The spatial extent of AsS⁺ from density matrices under an energy cap

AsS⁺ has a bond of 1.95 Å, with z pointing from As to S. Ĥ is the Coulomb Hamiltonian of 10 electrons (38 more are frozen) in 8 orbitals: 10σ² 11σ² 12σ² 5π⁴ of Hartree–Fock (RHF) in cc-pVTZ, and the 3 virtual combinations closest to the STO-3G space. Its rounded integrals define a finite-basis problem, not the continuum one. Energies are in mEh, with totals counted from E(RHF) = −2631.510 Eh. The Fock levels are 10σ −1265 (64% on S), 11σ −944 (57% on As), 12σ −708 (53% on As), 5π −670 (67% on S), 6π −213 (67% on As) and 13σ 93 (54% on As). Percentages are uncertified weights of orbitals on atoms and, below, of vectors in excitations i → a of the RHF determinant (only the largest are listed).

ψ is the lowest of 328 ¹A₁ states (in C₂v), and A is the spatial extent, Σr² over the 10 active electrons, about the centre of nuclear charge (in a₀²). Operators are projected on these states. Enclose ⟨A⟩ in ψ by semidefinite programs over the 352 elements of the one- and two-electron density matrices, given the electron number N, the spin S and an upper bound U on the energy. Bounds are rounded outwards. Widths are taken from the printed bounds; other table entries, intermediate steps and diagnostics use unrounded values.

The one-electron matrix of A has the rounded eigenvalues 3.11, 5.34, 6.79 (×2), 9.46, 9.88 (×2), 14.98. Filling the unrounded ones from either end with 5 pairs gives A₋ = 62.9 ≤ A ≤ A₊ = 102. Shell by shell, RHF gives 2×5.866 (10σ) + 2×9.556 (11σ) + 2×10.399 (12σ) + 4×8.658 (5π) ≈ 86.27. Every state has ⟨O†O⟩ ≥ 0 for O ~ aa (D), a†a† (Q) and a†a (G), and ⟨O†O + OO†⟩ ≥ 0 for aaa (T1) and a†aa (T2). For O ~ a†a that keep its spin and spatial symmetry, the eigenstate ψ also obeys 8 Brillouin equations ⟨[Ĥ, O]⟩ = 0 (B) and, being the lowest, stability, ⟨[O†, [Ĥ, O]]⟩ ≥ 0 (St). So ⟨A⟩ lies between the extremes of A over all density matrices that pass these tests and have ⟨Ĥ⟩ ≤ U; no gap is needed. With U = −92.67, from full CI, verified dual solutions give these intervals, whose widths are in units of 0.453, the distance from RHF's 86.274 to the uncertified true 85.821:
conditions | largest block | seconds | energy ≥ | ⟨A⟩ | width
D and occupations ≤ 2 | 16 | 0.37 | −4030 | [63.3, 102.0] | 85
DQ | 16 | 0.46 | −537 | [74.4, 90.9] | 36
DQG | 24 | 1.1 | −103 | [84.5, 87.1] | 5.7
DQG + B | 24 | 1.1 | −103 | [85.39, 86.11] | 1.6
DQG + T1 + T2 | 160 | 27 | −93.43 | [85.46, 86.16] | 1.5
DQG + T1 + T2 + B | 160 | 27 | −93.43 | [85.73, 85.90] | 0.38

B removes 72% of the DQG width. It cannot raise the energy bound, since the relaxed set is closed under orbital rotations. T1 and T2 take the distance from that bound to U from 10.33 to 0.76, for which a square-root law predicts a width of 2.6×√(0.76/10.33) ≈ 0.71; it is 0.7. Keeping occupations between 0 and 2, DQG + B gives [85.35, 86.14] without D, [84.3, 86.4] without Q and [77.0, 87.6] without G.

On states of this N and S, with the squares O†O sorted by O's spin, the DQG certificates read, with rounded multipliers, A − 84.5 ⪰ 0.0650(U − Ĥ) + squares, whose mean in ψ includes 46% from singlet G, 27% from triplet G and 20% from singlet Q; and 87.1 − A ⪰ 0.0599(U − Ĥ) + squares, whose mean in ψ includes 54% from singlet G, 25% from triplet G and 14% from singlet Q. DQG's extreme one-electron density matrices (uncertified) differ most in:
element | of A | at the minimum | in ψ | at the maximum
11σ–13σ | 3.27 | −0.146 | −0.021 | 0.101
5π–6π | 1.51 | −0.096 | −0.043 | 0.020
10σ–13σ | 0.43 | −0.035 | −0.009 | 0.012
6π (one orbital) | 8.01 | 0.120 | 0.087 | 0.098
The minimum has |⟨[Ĥ, O]⟩| = 200 for the rotation of 11σ into 13σ, and a violated doublet T2 condition, led by a†(5π) a(5π) a(6π). The maximum has |⟨[Ĥ, O]⟩| = 200 for the rotation of 11σ into 13σ, and a violated doublet T2 condition, led by a†(5π) a(5π) a(6π).

Looser caps give these intervals, beside the extremes over genuine states under the same cap:
cap U | all ¹A₁ states (uncertified) | DQG | DQG + B | DQG + B + St
none | – | [62.9, 102.0] | [67.9, 96.6] | [75.4, 90.3]
0 (RHF) | [81.8, 89.4] | [81.5, 89.6] | [84.0, 86.9] | [84.0, 86.9]
−83.4 (CISD) | [84.6, 87.0] | [83.9, 87.5] | [85.2, 86.3] | [85.2, 86.3]
−92.67 (full CI) | [85.796, 85.847] | [84.5, 87.1] | [85.39, 86.11] | [85.39, 86.11]

Under the RHF and CISD caps, DQG + B gives a narrower interval than perfect knowledge of which density matrices belong to states would. With no cap, B and St leave 38% of DQG's interval, and B alone 73%. The RHF value, 86.274, is first excluded by DQG + B, and DQG + T1 + T2 + B proves that correlation in this space lowers ⟨A⟩ by 0.37 to 0.55 a₀².